Testing a 2-RDM bound against second-order perturbation theory: 10 electrons in 8 orbitals of the molecule N=CF with its C–F bond stretched to 2.60 Å

The molecule CH₂FN (SMILES N=CF), with its C–F bond stretched from 1.35 to 2.60 Å. It lies in the xy plane. Bond lengths in Å: N–C 1.23; C–H5 1.08. We keep 10 electrons in 8 localized RHF/cc-pVDZ orbitals, and freeze the other 14. Filled in the mean field: 1 = σ(C–H5), 2 = σ(C–F), 3 = p(F), 4 = pz(F), 5 = πz(N–C). Empty: 6 = πz*(N–C), 7 = σ*(N–C–F), 8 = σ*(C–H5).

H = Σ h_pq E_pq + ½ Σ (pq|rs)(E_pq E_rs − δ_qr E_ps), where E_pq = a_p†a_q + b_p†b_q, and a and b annihilate up and down electrons. Our bounds are for this finite model, defined by these rounded integrals, with h_pq = h_qp, (pq|rs) = (qp|rs) = (rs|pq) and all others zero. Repulsion integrals under 6 were replaced by their mean field. All energies are in millihartree.
h11 = −3542, h22 = −4592, h33 = −4887, h44 = −4889, h55 = −2939, h66 = −2781, h77 = −3351, h88 = −2540, h12 = −64, h13 = −2, h17 = −41, h18 = −286, h27 = 584, h28 = 189, h38 = 17, h45 = −5, h46 = −77, h56 = 305, h78 = −207
(11|11) = 718, (11|22) = 243, (11|33) = 186, (11|44) = 186, (11|55) = 375, (11|66) = 444, (11|77) = 458, (11|88) = 642, (22|22) = 661, (22|33) = 676, (22|44) = 676, (22|55) = 212, (22|66) = 232, (22|77) = 351, (22|88) = 232, (33|33) = 879, (33|44) = 793, (33|55) = 168, (33|66) = 180, (33|77) = 300, (33|88) = 182, (44|44) = 881, (44|55) = 168, (44|66) = 180, (44|77) = 300, (44|88) = 182, (55|55) = 530, (55|66) = 513, (55|77) = 419, (55|88) = 348, (66|66) = 541, (66|77) = 459, (66|88) = 405, (77|77) = 515, (77|88) = 418, (88|88) = 645
(12|12) = 10, (15|15) = 18, (16|16) = 41, (17|17) = 44, (18|18) = 149, (23|23) = 36, (24|24) = 36, (27|27) = 113, (28|28) = 13, (34|34) = 43, (37|37) = 7, (47|47) = 7, (56|56) = 153, (57|57) = 13, (58|58) = 10, (67|67) = 21, (68|68) = 22, (78|78) = 27
(11|12) = −26, (11|17) = −27, (11|18) = 34, (11|27) = 94, (11|28) = 40, (11|56) = −114, (11|78) = −15, (22|12) = 17, (22|17) = 21, (22|18) = 30, (22|27) = −157, (22|28) = −46, (22|46) = 14, (22|56) = −34, (22|78) = 30, (33|12) = 14, (33|17) = 15, (33|18) = 17, (33|27) = −196, (33|28) = −54, (33|38) = −6, (33|46) = 20, (33|56) = −22, (33|78) = 31, (44|12) = 14, (44|17) = 15, (44|18) = 17, (44|27) = −196, (44|28) = −54, (44|38) = −6, (44|46) = 23, (44|56) = −22, (44|78) = 31, (55|17) = −17, (55|18) = 69, (55|27) = 78, (55|28) = 6, (55|46) = −8, (55|56) = 52, (55|78) = −28, (66|17) = −8, (66|18) = 93, (66|27) = 90, (66|28) = 12, (66|46) = −8, (66|78) = −22, (77|12) = 9, (77|18) = 101, (77|27) = 63, (77|56) = −53, (77|78) = −10, (88|12) = −27, (88|17) = −21, (88|18) = −23, (88|27) = 81, (88|28) = 44, (88|56) = −97, (88|78) = −15
(12|17) = 18, (12|18) = 19, (12|78) = 10, (15|16) = −26, (15|58) = 11, (15|68) = −18, (16|58) = −17, (16|68) = 27, (17|18) = 9, (17|78) = 28, (18|27) = 28, (18|28) = −13, (18|56) = −38, (23|37) = −15, (24|47) = −16, (26|67) = 7, (27|28) = 26, (27|46) = −9, (27|56) = −18, (27|78) = −13, (28|56) = −7, (57|67) = −7, (58|68) = −14

To see why a bound on the energy E of the lowest singlet is loose, we weaken the correlation. Let F = Σ ε_p n_p, where ε is the diagonal of the Fock matrix, and replace H by F + λ(H − F). Does the bound get the energy right to second order in λ, and which conditions make it do so? The variational 2-RDM (two-electron reduced density matrix) lower bound, or bootstrap, is a semidefinite program. Its unknowns are the one- and two-body moments (expectation values), and it minimizes ⟨H⟩ under conditions that the true state meets. The moments that it finds, the minimizer, need not be those of any state. They can be taken real, and averaged over spin rotations and the changes of orbitals' signs that leave H unchanged. We start with the sum rules ⟨N⟩ = 10, ⟨E_pq N⟩ = 10⟨E_pq⟩ and ⟨S²⟩ = 0, and with ⟨O†O⟩ ≥ 0 for every O that removes two electrons (the P condition), adds two (Q) or moves one (G). At each step we try further conditions, shortlist them by their results, and from that list keep the cheapest that gains at least three quarters as much as the best, as λ → 0 when we aim at weak coupling and otherwise at λ = 1.

For orbital 1, say, α1 = a1†a1, β1 = b1†b1, α1′ = 1 − α1, n1 = E11, m1 = 2 − n1, S1 is its spin, and z1, s1 and d1 project on zero, single and double occupation. A configuration lists the number of electrons in each orbital. The upper bound comes from a trial state, here the lowest singlet eigenvector, at −23656.500. Its main configurations, with their weights rounded down, are 22222000 89.9%, 22220200 3.5%, 20222020 2.4%, 21222010 1.8%, 02222002 0.63%, 20222011 0.41%. Numbers are computed in floating point unless they are called proved. Proved bounds are rounded outwards. Unproved energies and gains can be off by 1 in their last digit, as we round them so that they add up. Working uses the printed numbers, an expectation value given without working uses the unrounded moments, and a 0 may be a small number rounded.

The ε_p = h_pp + Σ_i [2(pp|ii) − (pi|pi)], summed over filled i, are −872, −399, −441, −441, −581, 123, 121 and 460. The mean-field determinant has ⟨H⟩ = −23583.
Second-order perturbation theory lowers the energy by λ² times the sum over excitations of a squared matrix element divided by the rise in F. That is 153²/1408 ≈ 16.63 for 55→66, 113²/1040 ≈ 12.28 for 22→77, 149²/2664 ≈ 8.33 for 11→88, 4(17² − (−17)·(−38) + 38²)/2036 ≈ 2.14 for 15→68, 4·28²/1852 ≈ 1.69 for 12→78, 4·18²/1224 ≈ 1.06 for 25→67, 2·26²/1379 ≈ 0.98 for 22→78, 44²/1986 ≈ 0.97 for 11→77 and 1.88 for the rest, which add up to 45.96.

At λ = 1, ½ and ¼, the lowest singlet's energy less the determinant's, divided by λ², is −73.500, −54.809 and −49.639. The gaps that P, Q and G leave, divided by λ², are 5.985, 3.185 and 2.575. Their limit as λ → 0 comes from another semidefinite program, for the first- and second-order changes in the moments, and is 2.259. It isn't zero, so P, Q and G get even the second-order energy wrong.

Step 1. We aim at weak coupling, and look at λ = ¼, with the lowest eigenvector there as the trial state. We show a few of the moments, rounded, in units of 10⁻⁵. We mostly pick ones that differ a lot from the trial state's, or that a test below depends on.
moment | meaning | trial state | minimizer
z1 | σ(C–H5) empty | 30 | 36
m1m2 | holes in σ(C–H5) times holes in σ(C–F) | 7 | 47
n6n8 | electrons in πz*(N–C) times electrons in σ*(C–H5) | 8 | 51
S1·S8 | spin correlation of σ(C–H5) and σ*(C–H5) | −8 | −7
E81² | a pair from σ(C–H5) to σ*(C–H5) | −3045 | −3211
E51E86 | electrons from σ(C–H5) to πz(N–C) and from πz*(N–C) to σ*(C–H5) | 74 | 105
E61E85 | electrons from σ(C–H5) to πz*(N–C) and from πz(N–C) to σ*(C–H5) | 20 | 732
Against the trial state, the minimizer changes the terms of H that move no electrons by +0.168. Among the others, it saves most on moving two electrons from σ(C–H5) and πz(N–C) to πz*(N–C) and σ*(C–H5) (−0.070), then a pair from σ(C–H5) to σ*(C–H5) (−0.062), then a pair from σ(C–H5) to σ*(N–C–F) (−0.045).
With K = n6 + n7 + n8 electrons excited, ⟨K(K − 1)⟩/⟨K⟩ would be 1 for double excitations alone. It is 1.00 in the trial state and 1.44 in the minimizer, whose excitations come in larger bunches.

To leading order, a double excitation's probability is the square of its amplitude, the moment that moves two electrons from given filled to given empty spin orbitals. So the sum of those squares, divided by half the number of excited electrons, should be at most 1 to that order. It is 0.992 in the trial state and 1.066 in the minimizer, which gets more amplitude than it pays for in excited electrons.

To find the numbered tests, we scan thousands of simple inequalities at the minimizer, and pick a few that it breaks, favouring short ones with a large estimated gain.

(1) The spin of σ*(C–H5) can couple to σ(C–H5) only while that holds one electron, and S1·S8 is −¾ in a singlet and ¼ in a triplet. So S1·S8 ≥ −¾ s1.
⟨¾ s1 + S1·S8⟩ = ¾(6) + (−7) = −2.5, which is impossible. The trial state gives 2.3. Mixing in 2.5/4.8 ≈ 52% of the trial state would repair it, so alone it can close at most that much of the gap.

Erdahl's T2 condition is ⟨O†O + OO†⟩ ≥ 0 for any sum O of products of a creator followed by two annihilators. The three-body terms cancel.
(2) This tests the amplitude for moving two electrons from σ(C–H5) and πz*(N–C) to πz(N–C) and σ*(C–H5) with the T2 operators u = b1†a1a8, v = b1†a5a6 and w = b5†a1a6, writing (u,v) for ⟨u†v + vu†⟩.
(u,u) = ⟨α1β1′α8 + α1′β1α8′⟩ = ⟨α1′ − α1′β1′ − α1′α8 + β1′α8⟩ = 39 − 36 − 37 + 32 = −2, which is already impossible
(v,v) = ⟨β1′α5α6 + β1α5′α6′⟩ = ⟨α5′ − β1′α5′ + β1′α6 − α5′α6⟩ = 106 − 11 + 14 − 106 = 3
(w,w) = ⟨α1β5′α6 + α1′β5α6′⟩ = ⟨α1′ − α1′β5′ − α1′α6 + β5′α6⟩ = 39 − 11 − 12 + 101 = 117
(u,v) = ⟨a1†a8†a6a5⟩ = 1
(u,w) = ⟨−a8†b5†b1a6⟩ = −22
(v,w) = ⟨−a5†b5†b1a1⟩ = −18
For O = 6u + 2v + w, (O,O) = 36(−2) + 4(3) + 117 + 24(1) + 12(−22) + 4(−18) = −255, which is impossible. The trial state gives 16.3.

T1 is like T2, but for products of three annihilators. T2′ extends T2 by letting each of its two squares add its own single annihilators, on any of the same orbitals, to O. Braces limit O to some orbitals. Three sets in braces give the orbitals for each of O's three factors. Doublet or quartet limits O to that spin.
A condition's cost is its number of Lagrange multipliers: one for an equation or inequality, and r(r + 1)/2 for each spin block with r rows, which makes 6304 for P, Q and G.
Several candidates are chosen in advance, with each factor on all the filled or all the empty orbitals. They include two blocks of T2′ that we already expect, together, to get the second order right. To search for good orbitals for another condition, we estimate the gains of many choices at the λ that we look at, solve with up to three of the most promising, and list the best at that λ. Other candidates may just take the orbitals of a numbered test. In all we solve with 15 conditions, and list 13.
condition | cost | gap/λ² at 1 | at ½ | at ¼ | as λ → 0
(1) alone | 1 | 5.971 | 3.091 | 2.449 | 2.128
(2) with any coefficients | 6 | 4.963 | 2.255 | 1.800 | 1.650
T1 on {1,2,3,4,5}{6,7,8}{6,7,8} | 1155 | 4.789 | 2.495 | 1.982 | 1.769
T2′ on {1,2,5,7,8}†{1,5}{6,8} | 1588 | 3.862 | 1.623 | 1.275 | 1.230
T2′ on {1,2,3,4,5}†{6,7,8}{6,7,8} | 2011 | 4.747 | 1.418 | 0.723 | 0.413
T2 on {1,2,7,8} | 2380 | 4.335 | 2.152 | 1.633 | 1.342
T2′ on {1,2,7,8}†{1,2,7}{1,2,7,8} | 2646 | 4.240 | 2.112 | 1.609 | 1.336
T1 on {1,2,5,6,7,8} | 2695 | 1.562 | 0.659 | 0.583 | 0.767
T2 on {6,7,8}†{1,2,3,4,5}{1,2,3,4,5} | 3315 | 5.985 | 3.185 | 2.575 | 2.259
T2′ on {6,7,8}†{1,2,3,4,5}{1,2,3,4,5} | 4651 | 5.480 | 2.113 | 1.286 | 0.773
T2′ on {1,2,3,4,5}†{6,7,8}{6,7,8} plus T2′ on {6,7,8}†{1,2,3,4,5}{1,2,3,4,5} | 6662 | 4.746 | 1.365 | 0.562 | 0.000
T2 on {1,2,3,4,5}†{1,2,3,4,5}{6,7,8} | 14175 | 3.823 | 1.389 | 0.968 | 0.834
doublet T1 | 14196 | 1.401 | 0.533 | 0.436 | 0.498
The cheapest that gets the second order right, to these digits, is T2′ on {1,2,3,4,5}†{6,7,8}{6,7,8} plus T2′ on {6,7,8}†{1,2,3,4,5}{1,2,3,4,5}. We keep T2′ on {1,2,3,4,5}†{6,7,8}{6,7,8}.

Step 2. We aim at weak coupling, and look at λ = ¼, with the lowest eigenvector there as the trial state.
moment | meaning | trial state | minimizer
m1m5 | holes in σ(C–H5) times holes in πz(N–C) | 8 | 87
m1n6 | holes in σ(C–H5) times electrons in πz*(N–C) | 19 | 100
S1·S5 | spin correlation of σ(C–H5) and πz(N–C) | −4 | −8
S1·S6 | spin correlation of σ(C–H5) and πz*(N–C) | 2 | 8
E81² | a pair from σ(C–H5) to σ*(C–H5) | −3045 | −3094
⟨K(K − 1)⟩/⟨K⟩ is 1.54, against 1.00 in the trial state.

The ratio of squared amplitudes to excited pairs is now 0.993.

(3) The spin of πz(N–C) can't pair fully with σ(C–H5) and πz*(N–C) at once. They have spin j ≤ 1, and its product with a spin ½ is at least −(j + 1)/2. So S5·(S1 + S6) ≥ −s5.
⟨s5 + S1·S5 + S5·S6⟩ = 13 + (−8) + (−9) = −4, which is impossible. The trial state gives 1.5.

(4) The spin of πz*(N–C) can couple to σ(C–H5) only while that holds one electron. So S1·S6 ≤ ¼ s1.
⟨¼ s1 − S1·S6⟩ = ¼(14) − 8 = −4.5, which is impossible. The trial state gives 1.7.

We can ask that a few orbitals have a positive reduced density matrix, with only the electron numbers and spins that the other orbitals can complete. Its higher moments are new unknowns, shared with any other condition on those orbitals.
We solve with 12 conditions, and list 10.
condition | cost | gap/λ² at 1 | at ½ | at ¼ | as λ → 0
density matrix of {1,6} | 15 | 4.733 | 1.412 | 0.718 | 0.413
density matrix of {1,5,6} | 105 | 4.383 | 1.267 | 0.664 | 0.411
density matrix of {1,2,7,8} | 902 | 3.015 | 0.912 | 0.398 | 0.082
T1 on {1,2,3,4,5}{6,7,8}{6,7,8} | 1155 | 4.062 | 1.179 | 0.570 | 0.363
quartet T1 | 1596 | 4.245 | 1.247 | 0.583 | 0.362
T1 on {1,2,5,6,7,8} | 2695 | 1.525 | 0.520 | 0.284 | 0.190
T2′ on {1,5,6,7,8}†{1,5,8}{1,5,6,8} | 4120 | 2.859 | 0.869 | 0.428 | 0.281
T2′ on {6,7,8}†{1,2,3,4,5}{1,2,3,4,5} | 4651 | 4.746 | 1.365 | 0.562 | 0.000
T2 on {6,7,8}†{1,2,3,4,5}{6,7,8} | 5130 | 4.293 | 1.269 | 0.592 | 0.265
T2 on {1,2,3,4,5}†{1,2,3,4,5}{6,7,8} | 14175 | 3.717 | 1.060 | 0.556 | 0.356
The cheapest that gets the second order right, to these digits, is T2′ on {6,7,8}†{1,2,3,4,5}{1,2,3,4,5}. We keep the density matrix of {1,2,7,8}.

Step 3. We aim at full strength, and look at λ = 1. The unit is now 10⁻⁴.
moment | meaning | trial state | minimizer
d6 | πz*(N–C) doubly occupied | 378 | 405
m1m5 | holes in σ(C–H5) times holes in πz(N–C) | 42 | 242
m1n6 | holes in σ(C–H5) times electrons in πz*(N–C) | 61 | 269
S1·S6 | spin correlation of σ(C–H5) and πz*(N–C) | 2 | 18
E72 | an electron from σ(C–F) to σ*(N–C–F) | 1566 | 1593
Against the trial state, the minimizer changes the terms of H that move no electrons by +6.96. Among the others, it saves most on moving an electron from σ(C–F) to σ*(N–C–F) (−1.60), then a pair from σ(C–H5) to πz*(N–C) (−0.92), then an electron from σ(C–H5) to σ*(C–H5) (−0.88).
⟨K(K − 1)⟩/⟨K⟩ is 1.19, against 0.98 in the trial state.

(5) W = S6·S8 − 3 S1·S6 vanishes unless πz*(N–C) has an unpaired electron. If only orbital 8 has one too, W ≥ −¾, and if only 1 has, W ≥ −¾. If both have, W is −½ in the quartet and ½ ± ½√13 in the doublets. So, rounding down, W ≥ −(11/8) s6.
⟨(11/8) s6 + S6·S8 − 3 S1·S6⟩ = (11/8)(28) + (−14) − 3(18) = −29.5, which is impossible. The trial state gives 29.3.

(6) X = α6 + α8 − α1′ takes integer values, so X(X − 1) ≥ 0.
⟨½X(X − 1)⟩ = ⟨α1′ − α1′α6 − α1′α8 + α6α8⟩ = 124 − 61 − 105 + 25 = −17, which is impossible. The trial state gives 8.6.

We solve with 10 conditions, and list 8.
condition | cost | gap/λ² at 1 | at ½ | at ¼ | as λ → 0
(6) for every choice of orbitals | 56 | 2.963 | 0.892 | 0.390 | 0.082
density matrix of {1,6,8} | 105 | 2.872 | 0.851 | 0.374 | 0.082
T2′ on {1,5,6,8} | 2928 | 1.883 | 0.484 | 0.225 | 0.080
T2′ on {6,7,8}†{1,2,3,4,5}{1,2,3,4,5} | 4651 | 3.010 | 0.865 | 0.335 | 0.000
T2 on {6,7,8}†{1,2,3,4,5}{6,7,8} | 5130 | 2.773 | 0.772 | 0.331 | 0.080
T2′ on {1,2,5,6,7,8}†{1,5,6}{1,5,6,8} | 5919 | 1.496 | 0.432 | 0.193 | 0.075
T1 on {1,2,4,5,6,7,8} | 6958 | 1.261 | 0.355 | 0.174 | 0.076
T2 on {1,2,3,4,5}†{1,2,3,4,5}{6,7,8} | 14175 | 2.394 | 0.634 | 0.269 | 0.081
The cheapest that gets the second order right, to these digits, is T2′ on {6,7,8}†{1,2,3,4,5}{1,2,3,4,5}. We keep T2′ on {1,2,5,6,7,8}†{1,5,6}{1,5,6,8}.

Step 4. We aim at full strength, and look at λ = 1.
moment | meaning | trial state | minimizer
m4 | holes in pz(F) | 4 | 19
n7 | electrons in σ*(N–C–F) | 794 | 831
S4·S6 | spin correlation of pz(F) and πz*(N–C) | −2 | −13
E72 | an electron from σ(C–F) to σ*(N–C–F) | 1566 | 1577
E72E65 | electrons from σ(C–F) to σ*(N–C–F) and from πz(N–C) to πz*(N–C) | 477 | 639
Against the trial state, the minimizer changes the terms of H that move no electrons by +3.88. Among the others, it saves most on moving an electron from σ(C–F) to σ*(N–C–F) (−1.23), then two electrons from σ(C–F) and πz(N–C) to πz*(N–C) and σ*(N–C–F) (−0.59), then an electron from σ*(N–C–F) to σ*(C–H5) (−0.50).

condition | cost | gap/λ² at 1 | at ½ | at ¼ | as λ → 0
density matrices of {1,5,7,8} and {1,6,7,8} | 1804 | 1.047 | 0.255 | 0.109 | 0.029
T1 on {1,5,7,8}{1,5,6,7,8}{2,5,6,7,8} | 2290 | 1.212 | 0.319 | 0.142 | 0.064
T1 on {1,2,3,4,5}{1,2,3,4,5}{6,7,8} | 3315 | 1.496 | 0.418 | 0.185 | 0.070
T2 on {6,7,8}†{1,2,3,4,5}{6,7,8} | 5130 | 1.496 | 0.430 | 0.191 | 0.071
T2 on {1,2,4,5,6,8}†{1,5,6,7,8}{1,5,6,7,8} | 13155 | 1.162 | 0.321 | 0.145 | 0.048
T2 on {1,2,3,4,5}†{1,2,3,4,5}{6,7,8} | 14175 | 1.479 | 0.426 | 0.189 | 0.070
We keep the density matrices of {1,5,7,8} and {1,6,7,8}.

At λ = 1 the gap is now 1.047, and the error in the second-order energy has gone from 2.259 to 0.029. Leaving out each addition in turn would lose 0.008, 0.568, 0.828 and 0.449 at λ = 1. For comparison, P, Q and G would leave 1.400 with all of T1 at a cost of 15792, or 0.138 with all of T2′ at a cost of 164856.

For the conditions that we kept, the Lagrange multipliers write H as a constant plus terms with nonnegative expectation values (a sum-of-squares certificate, too long to print). Rounding them and the trial state, checking in exact arithmetic and rounding the result outwards proves −23657.548 ≤ E ≤ −23656.500.
Evaluating the certificate in the trial state shows where the remaining gap is, rounded so as to add up: 0.014 in P, 0.083 in Q, 0.592 in G, 0.032 in T2′ on {1,2,3,4,5}†{6,7,8}{6,7,8}, 0.067 in the density matrix of {1,2,7,8}, 0.178 in T2′ on {1,2,5,6,7,8}†{1,5,6}{1,5,6,8} and 0.081 in the density matrices of {1,5,7,8} and {1,6,7,8}.